Random springs in a harmonic body-centred cubic lattice: the zero-point energy

Atoms of mass 1 on an infinite body-centred cubic lattice move in three dimensions. A spring along the unit vector d costs ½K(d·(x_i − x_j))², with K = 1 to first neighbours (4 springs per atom). Independently, with probability 1/3, each spring has its stiffness multiplied by 1/9.
Bound the quantum ground-state energy per atom, e, with ħ = 1.

Bounds and ranges, including those in percent, are rounded outwards (lower ends down, upper ends up). Gaps and other percentages come from the printed bounds.

Let ξ = 1 or 1/9 be the factor on a spring's stiffness, so that ξ_k = ⟨ξᵏ⟩ = 19/27, 163/243, 1459/2187, 13123/19683. With D the force-constant matrix in mass-weighted coordinates, e = ½ tr √D per atom. This is 2.2869 to 2.2899 if every ξ = 1, and 0.7623 to 0.7633 if every ξ = 1/9. It is jointly concave in the ξ's and, as a trace norm, jointly convex in their square roots. By Jensen's inequality, the uniform crystal with ξ = 19/27 gives e ≤ 1.921, and that with ξ = 49/81 = ⟨√ξ⟩² gives e ≥ 1.778. The latter is also the energy of two pure domains, up to rounding.

At most μ₀ = 3 modes per atom can have ω > 0. The moments μ_k = tr Dᵏ per atom are sums over closed walks on the springs. Staying on one has the weight K(1/m_i + 1/m_j), and stepping to another at the same atom ±K/m times the cosine of their angle. Using one spring j times brings a factor ξ_j:
μ₁ = 8ξ₁ = 152/27
μ₂ = 16ξ₂ + (40/3)ξ₁² = 37912/2187
μ₃ = 32ξ₃ + 80ξ₁ξ₂ + (80/9)ξ₁³ ≈ 62.20804
μ₄ = 64ξ₄ + (640/3)ξ₁ξ₃ + (3112/27)ξ₂² + (3856/27)ξ₁²ξ₂ − (176/27)ξ₁⁴ ≈ 240.5220

Now 2e sums ω over the modes, and μ_k sums ω²ᵏ. By Hölder's inequality, e ≤ ½√(μ₀μ₁) ≤ 2.055 and e ≥ ½√(μ₁³/μ₂) ≥ 1.604. Polynomials that are nonnegative for ω ≥ 0 and have no odd power beyond ω, summed over the modes, do better:
(ω − 1)²(ω − 2)²(ω² + 6ω + 11) = ω⁶ − 12ω⁴ + 75ω² − 108ω + 44 ≥ 0, so 216e ≤ 44μ₀ + 75μ₁ − 12μ₂ + μ₃, or e ≤ 1.891.
ω(ω − 1.5)²(ω − 2)²(244ω³ + 1708ω² + 4309ω + 4116) = 244ω⁸ − 3194ω⁶ + 16155.25ω⁴ − 47655ω² + 37044ω ≥ 0, so 74088e ≥ 47655μ₁ − 16155.25μ₂ + 3194μ₃ − 244μ₄, or e ≥ 1.730.

Such polynomials with n double roots need the moments up to μ_2n, and the best roots are Gauss nodes. The moments are exact, from an expansion in the fluctuations of ξ with the listed number of terms.
n | μ_2n/μ_(2n−1) | terms | e ≥ | e ≤ | gap/upper bound | seconds from n − 1 to n
2 | 3.87 | 4053 | 1.745 | 1.884 | 7.4% | 0.01
3 | 4.17 | 69117 | 1.791 | 1.854 | 3.4% | 0.2
4 | 4.35 | 1161465 | 1.810 | 1.845 | 1.9% | 5
In all, 1.810 ≤ e ≤ 1.845.

The random mixture lies 1.6% to 3.8% above two pure domains. At other probabilities, with n = 3 or the domains for the lower bound:
probability | μ₁ | μ₂ | e ≥ | e ≤ | excess over domains
0.1 | 328/45 | 25.488 | 2.134 (domains) | 2.173 | at most 1.9%
0.25 | 56/9 | 4888/243 | 1.915 | 1.972 | 0.3% to 3.5%
0.5 | 40/9 | 2968/243 | 1.531 | 1.606 | 0.2% to 5.4%
0.75 | 8/3 | 152/27 | 1.143 (domains) | 1.208 | at most 5.7%
0.9 | 1.6 | 104/45 | 0.914 (domains) | 0.957 | at most 4.7%